Ground-state energy in 11 dimensions of matter with the Gaussian core exp(−3r²)

Identical classical particles lie in 11 dimensions at mean density 1, with the pair energy v(r) = exp(−3r²). Bound e₀, the infimum of the energy per particle e over all periodic configurations, with any cell and any number of particles in it.

Bounds are rounded outwards (lower ones down, upper ones up). Gaps come from the printed bounds, and shares of the slack are rounded so that they add up.

Write v = s + w with s ≥ 0 and ŵ ≥ 0. This Gaussian has v̂(0) = (π/3)^(11/2) = 1.289, more than v(0) = 1, so take w = v and s = 0. Poisson summation gives
e = b + ½ Σ n s(r) + ½ Σ m ŵ(k),
where n is the mean number of partners at distance r, m ≥ 0 is the Bragg intensity at |k| > 0 (1 for each reciprocal vector of a lattice), and transforms use exp(−2πik·x). Both sums are nonnegative, as in Onsager's argument, so e₀ ≥ b = [ŵ(0) − w(0)]/2 ≈ (1.288717 − 1)/2, which rounds down to 0.144358.

The lowest six of 10 crystals, with the nonzero sum taken over all shells and its tail bounded:
crystal | first two r (n) | first two k (m) | ½ Σ m ŵ | e, at most
A₁₁⁺³ | 1.396 (132), 1.612 (990) | 1.433 (132), 1.52 (440) | 0.2710 | 0.4154
A₁₁⁺⁴ | 1.433 (132), 1.52 (440) | 1.396 (132), 1.612 (990) | 0.27164 | 0.4161
D₁₁⁺ | 1.414 (220), 1.658 (1024) | 1.414 (220), 1.658 (1024) | 0.2823 | 0.4267
A₁₁⁺² | 1.345 (132), 1.648 (924) | 1.357 (132), 1.487 (132) | 0.3137 | 0.4581
A₁₁⁺⁶ | 1.357 (132), 1.487 (132) | 1.345 (132), 1.648 (924) | 0.31425 | 0.4587
D₁₁* | 1.065 (22), 1.506 (220) | 1.328 (220), 1.878 (5302) | 0.4608 | 0.6052

The sums can't both be small. For any radial Schwartz function g, Σ n g(r) − Σ m ĝ(k) = ĝ(0) − g(0), so g ≤ s and ĝ ≥ −ŵ give Cohn and Kumar's bound e₀ ≥ b + [ĝ(0) − g(0)]/2. One shell, the same in r and k, satisfies this identity for every cubic in x = πr² times e⁻ˣ if 8x² − 90x + 195 = 0 and n = m = eˣ/((4/11)x − 1). The larger root is x = 8.320, so r = 1.6274 and n = 2028. A cubic can thus gain at most (2028/2)(0 + 0.0002119), which rounds up to 0.215. With x = πr² and y = πk², the transform takes x, x², x³ times e⁻ˣ to 5.5 − y, 35.75 − 13y + y², 268.125 − 146.25y + 22.5y² − y³ times e⁻ʸ. So
g = (−0.68 + 0.00397x + 0.0297x² − 0.00246x³) e⁻ˣ has
ĝ = (−0.2559775 − 0.030295y − 0.02565y² + 0.00246y³) e⁻ʸ.
Interval arithmetic proves both inequalities for this pair, which gains 0.21201125: e₀ ≥ 0.356.

Optimized polynomials, verified in the same way. Gaps are relative to the correlation energy, 0.2290, by which the upper bound undercuts the 0.6444 of uncorrelated particles. The shells (uncertified) are the first with a weight over 0.001 in the relaxed optimum, the cheapest n, m ≥ 0 that obey Poisson's formula to that degree. No configuration need have them.
degree | r (n) | k (m) | lower bound | gap | seconds
3 | 1.627 (2028) | 1.627 (2028) | 0.3591 | 25% | 0.06
7 | 1.567 (1186), 2.191 (3.42×10⁴) | 1.567 (1186), 2.191 (3.42×10⁴) | 0.3848 | 13% | 0.1
11 | 1.552 (1038), 2.12 (2.03×10⁴) | 1.552 (1038), 2.12 (2.03×10⁴) | 0.3903 | 11% | 0.1
19 | 1.547 (991), 2.093 (1.65×10⁴) | 1.547 (991), 2.093 (1.65×10⁴) | 0.3921 | 10% | 0.2
31 | 1.547 (986), 2.089 (1.60×10⁴) | 1.547 (986), 2.089 (1.60×10⁴) | 0.3922 | 10% | 0.3
So 0.3922 ≤ e₀ ≤ 0.4154.

On the A₁₁⁺³ crystal, the slack n (s − g)/2 or m (ŵ + ĝ)/2 of the last g is shared as 43.1% at r = 1.396, 8.9% at r = 1.612, 3.9% at r = 1.974, 20.6% at k = 1.433, 1.8% at k = 1.52, 17.0% at k = 1.755 and 4.7% farther out.